The saturation field of the spin-1 Heisenberg chain with biquadratic exchange

Each site n ∈ ℤ has a spin Sₙ of length 1 (ħ = 1), and

H = H₀ − h Sᶻ_total, with H₀ = Σₙ [Sₙ·Sₙ₊₁ − 2 (Sₙ·Sₙ₊₁)²].

Bracket h_sat, the least h at which the polarized state is a ground state.

Bounds and percentage ranges are rounded outwards (lower ends down, upper ends up), sometimes with a tiny safety margin. Excesses come from the printed numbers.

The polarized state has ⟨H₀⟩ = 1 − 2 × 1 = −1 per site. A magnon (one spin lowered by a step) of momentum k costs h + T(k), with T(k) = −2 + 2 cos k.

With u = cos k, h + T = h + 2u − 2. This is h at k = 0 and h − 4 at k = π. Over all k, the largest root in h occurs at k = π. Below it a magnon lowers the energy, so h_sat ≥ h₁ = 4, where h + T = 2(u + 1).

N magnons that change H₀ by E prove h_sat ≥ −E/N. A site named twice is lowered twice. On Bloch sums of the magnon pairs S₁S₁, S₁S₂, S₁S₃ and S₁S₄ with momentum 0, H₀ changes by [[−12, 6, 0, 0], [6, −5, 2, 0], [0, 2, −4, 2], [0, 0, 2, −4]], with lowest level at most −15.5366, so h_sat ≥ 7.7683, above h₁. Each row below limits the span from the first magnon to the last, in sites, which cramps the larger N.

N | greatest span | states | momentum | mean span | h_sat ≥ | above h₁?
2 | 48 | 49 | 0 | 0.3 | 7.7683 | yes
3 | 24 | 324 | π | 9.4 | 6.5043 | yes
4 | 12 | 430 | 0 | 7.0 | 7.6921 | yes
5 | 8 | 378 | π | 5.9 | 6.7659 | yes
6 | 6 | 216 | 0 | 5.2 | 6.7251 | yes

The two magnons favour S₁S₁ (73.6%), S₁S₂ (25.6%) and S₁S₃ (0.8%).

From above, H is the sum of the translates of

K = S₁·S₂ − 2 (S₁·S₂)² − h[(1/2) (Sᶻ₁ + Sᶻ₂)],

whose polarized state lies below all its states with 1, 2, 3 and 4 magnons beyond h ≈ 4.000, 9.00000, 1.333 and 0.000, so h_sat ≤ 9.00001. Longer runs of sites, and added terms that cancel between translates, give these upper bounds:

cluster | equal shares | best terms added | excess over 7.7683 | time
S₁S₂ | 9.00001 | 9.00001 | 16% | 0.04 s
S₁S₂S₃ | 9.468 | 8.00001 | 3.0% | 0.07 s
S₁…S₄ | 9.304 | 7.812 | 0.56% | 0.1 s
S₁…S₅ | 9.096 | 7.7763 | 0.10% | 0.4 s

So 7.7683 ≤ h_sat ≤ 7.7763, which exceeds h₁ by 94.2 to 94.5%. The upper bound comes from the row S₁…S₅, by a separate certificate that is not printed.

With coupling g on (Sₙ·Sₙ₊₁)², and 2, 3 and 4 magnons kept within spans of only 32, 16 and 10 sites, which can understate or hide their binding:

g | h₁ | reached at | from 2 to 4 magnons | best upper bound on S₁…S₅
−0.5 | 4 | k = π | 4.2207 (N = 2) | 4.2831
−1 | 4 | k = π | 5.3333 (N = 2) | 5.3615
−3 | 4 | k = π | 10.2462 (N = 2) | 10.2498
−4 | 4 | k = π | 12.7349 (N = 2) | 12.7370
−6 | 4 | k = π | 17.7235 (N = 2) | 17.7244